How much frustration a ferromagnet on a modulated face-centred cubic lattice survives, J = (−0.25, J₂, −1, −1)

Spins 1/2 sit on an infinite face-centred cubic lattice with a periodic pattern of couplings. Its 3D cell has four sites (A, B1 to B3), and B1(−1,0,1) is B1 shifted by (−1,0,1) cells. Each cell's 24 bonds form four symmetry classes:
class 1, J₁ = −0.25: A–B1, A–B1(−1,0,1), A–B2(−1,0,0), A–B2(0,−1,0), A–B3, A–B3(0,−1,1) (making sheets)
class 2, J₂ > 0: B1–B2(0,−1,0), B1–B2(0,0,−1), B1–B3, B1–B3(1,−1,0), B2–B3(1,0,0), B2–B3(0,0,1) (making sheets)
class 3, J₃ = −1: A–B1(−1,0,0), A–B1(0,0,1), A–B2, A–B2(−1,−1,0), A–B3(0,−1,0), A–B3(0,0,1) (making separate nets)
class 4, J₄ = −1: B1–B2, B1–B2(0,−1,−1), B1–B3(1,0,0), B1–B3(0,−1,0), B2–B3, B2–B3(1,0,1) (making a connected net)
H = Σ J Sᵢ·Sⱼ counts each bond once, with ħ = 1. Bound J₂*, the largest J₂ at which the fully polarized state is a ground state.

Bounds are rounded outwards (lower ones down, upper ones up), and a tiny safety margin can shift even round values. Gaps and percentages come from the printed bounds.

Let p₁, p₂, p₃, p₄ average the singlet projector Π = 1/4 − S·S by class. A cell's energy exceeds the polarized state's by 1.5 p₁ − 6J₂p₂ + 6p₃ + 6p₄. Three spins obey aΠ₁₂ + bΠ₂₃ ≥ Π₁₃/(1/a + 1/b) for a, b > 0, like conductances in series. The path B1–B3(0,−1,0)–B2(0,−1,0) spans a class-2 bond. Sharing each ferromagnetic coupling among that path's symmetry copies gives 1/2 to each of its two class-4 bonds. So J₂* ≥ 1/(2 × 2) = 1/4.

To test a magnon, tilt the spins by small angles proportional to u = 0, 1, 1, 0 on A, B1, B2, B3, changing sign with each step along the second or third axis. A bond's Π is then proportional to (Δu)², and by class Σ(Δu)² is 4 × 1² = 4, 4 × 1² + 2 × 2² = 12, 4 × 1² = 4 and 4 × 1² = 4. So J₂* ≤ (0.25 × 4 + 4 + 4)/12 = 3/4 = 0.75.

Each of these optimized states lies below the polarized one for J₂ over its entry, by interval arithmetic.
state | J₂* ≤
eight unentangled spins, repeated by (1,1,0) (1,0,1) (0,1,1), with p₂ = 0.14 | 0.800
one 16-site cluster, repeated by (1,1,1) (1,1,−1) (1,−1,1), with p₂ = 0.02 | 0.755
one 16-site cluster joined by four 4-site gates, repeated by (1,1,1) (1,1,−1) (1,−1,1), with p₂ = 0.02 | 0.755
A search for compact bound states of two, three or four magnons found none that beats one magnon.

Spread the coefficients of 1.5 p₁ − 6J₂p₂ + 6p₃ + 6p₄ over a cluster to make an operator W, perhaps with added terms whose weights cancel over equivalent places. If W ≥ 0, then summing its symmetry copies shows that no state lies below the polarized one, so J₂* ≥ J₂. Here are six of 50 clusters tried with tuned weights, each the best trade-off of bound and simplicity in its size range, except V, picked as a weaker contrast:
I, a tetrahedron with two of its 24 neighbours: A, B1, B2, B3, A(0,0,−1), B2(0,0,−1)
II, a tetrahedron with four of its 24 neighbours: A, B1, B2, B3, A(0,0,−1), B2(0,0,−1), B1(0,1,0), B3(1,0,0)
III, a tetrahedron with six of its 24 neighbours and one further site: A, B1(−1,0,0), B3(0,−1,0), B2(−1,−1,0), B1(−1,−1,0), B3(−1,−1,0), B2(−1,−1,−1), A(−1,−1,−1), A(−1,0,0), A(0,−1,0), A(0,0,−1)
IV, a triangle with ten of its 22 neighbours: B1, B2, B3, B2(0,0,−1), A(1,1,0), B1(0,1,0), B3(1,0,0), A(1,0,0), A(0,1,0), B1(0,1,1), B3(1,0,1), B1(0,0,1), B3(0,0,1)
V, A with its twelve neighbours: A, B1, B3, B2(−1,0,0), B2(0,−1,0), B1(−1,0,1), B3(0,−1,1), B2, B1(−1,0,0), B1(0,0,1), B3(0,−1,0), B3(0,0,1), B2(−1,−1,0)
VI, B1 with its twelve neighbours and two further sites: B1, A, A(1,0,−1), A(1,0,0), A(0,0,−1), B2, B3(1,0,0), B3(0,−1,0), B2(0,−1,−1), B1(0,1,0), B1(0,−1,0), B3, B2(0,−1,0), B2(0,0,−1), B3(1,−1,0)
The table has the best J₂ at which a search by Newton's method certified each, to 0.001, with the number of free weights in brackets.
cluster | sites | equal weights | tuned weights | added pair terms | added four-site terms | gap relative to 0.750 | seconds
I | 6 | 0.249 | 0.645 (3) | none free | 0.645 (4) | 14% | 0.3
II | 8 | 0.539 | 0.681 (7) | 0.684 (9) | 0.688 (46) | 8.3% | 1
III | 11 | 0.600 | 0.692 (3) | 0.692 (4) | 0.692 (20) | 7.7% | 2
IV | 13 | 0.246 | 0.705 (16) | 0.713 (25) | not run | 4.9% | 10
V | 13 | 0.624 | 0.681 (1) | none free | not run | 9.2% | 3
VI | 15 | 0.537 | 0.716 (9) | 0.723 (14) | not run | 3.6% | 34

At J₂ = 0.71, number the sites of VI from 1 to 15 and share out these weights evenly:
Π, class 1, total 1.5: 0.5 over 1–2, 1–3; 0.5 over 2–12, 2–13, 3–14, 3–15; 0.5 over 4–6, 4–7, 5–8, 5–9
Π, class 2, total −4.26: −2.51 over 1–12, 1–13, 1–14, 1–15; −0.44 over 6–7, 8–9; −0.42 over 6–10, 7–10, 8–11, 9–11; −0.89 over 12–14, 13–15
Π, class 3, total 6: 2.03 over 1–4, 1–5; −0.3 over 2–6, 2–8, 3–7, 3–9; 4.27 over 4–13, 4–15, 5–12, 5–14
Π, class 4, total 6: 2.69 over 1–6, 1–7, 1–8, 1–9; 1.92 over 6–12, 7–14, 8–13, 9–15; 1.39 over 10–12, 10–14, 11–13, 11–15
Interval Cholesky factorization proves W ≥ 0.0093 outside the polarized multiplet, where it vanishes, so J₂* ≥ 0.71. The table's 0.716 comes from a separate certificate at that J₂, with the weights tuned to seven decimals.

The best lower bound is the table's entry for VI with added pair terms, whose certificate isn't printed. So 0.723 ≤ J₂* ≤ 0.750. Cluster VI closes 95% of the distance from 0.25 to 0.750. No state tried beats the single magnon's 0.750, but the bounds leave room for one.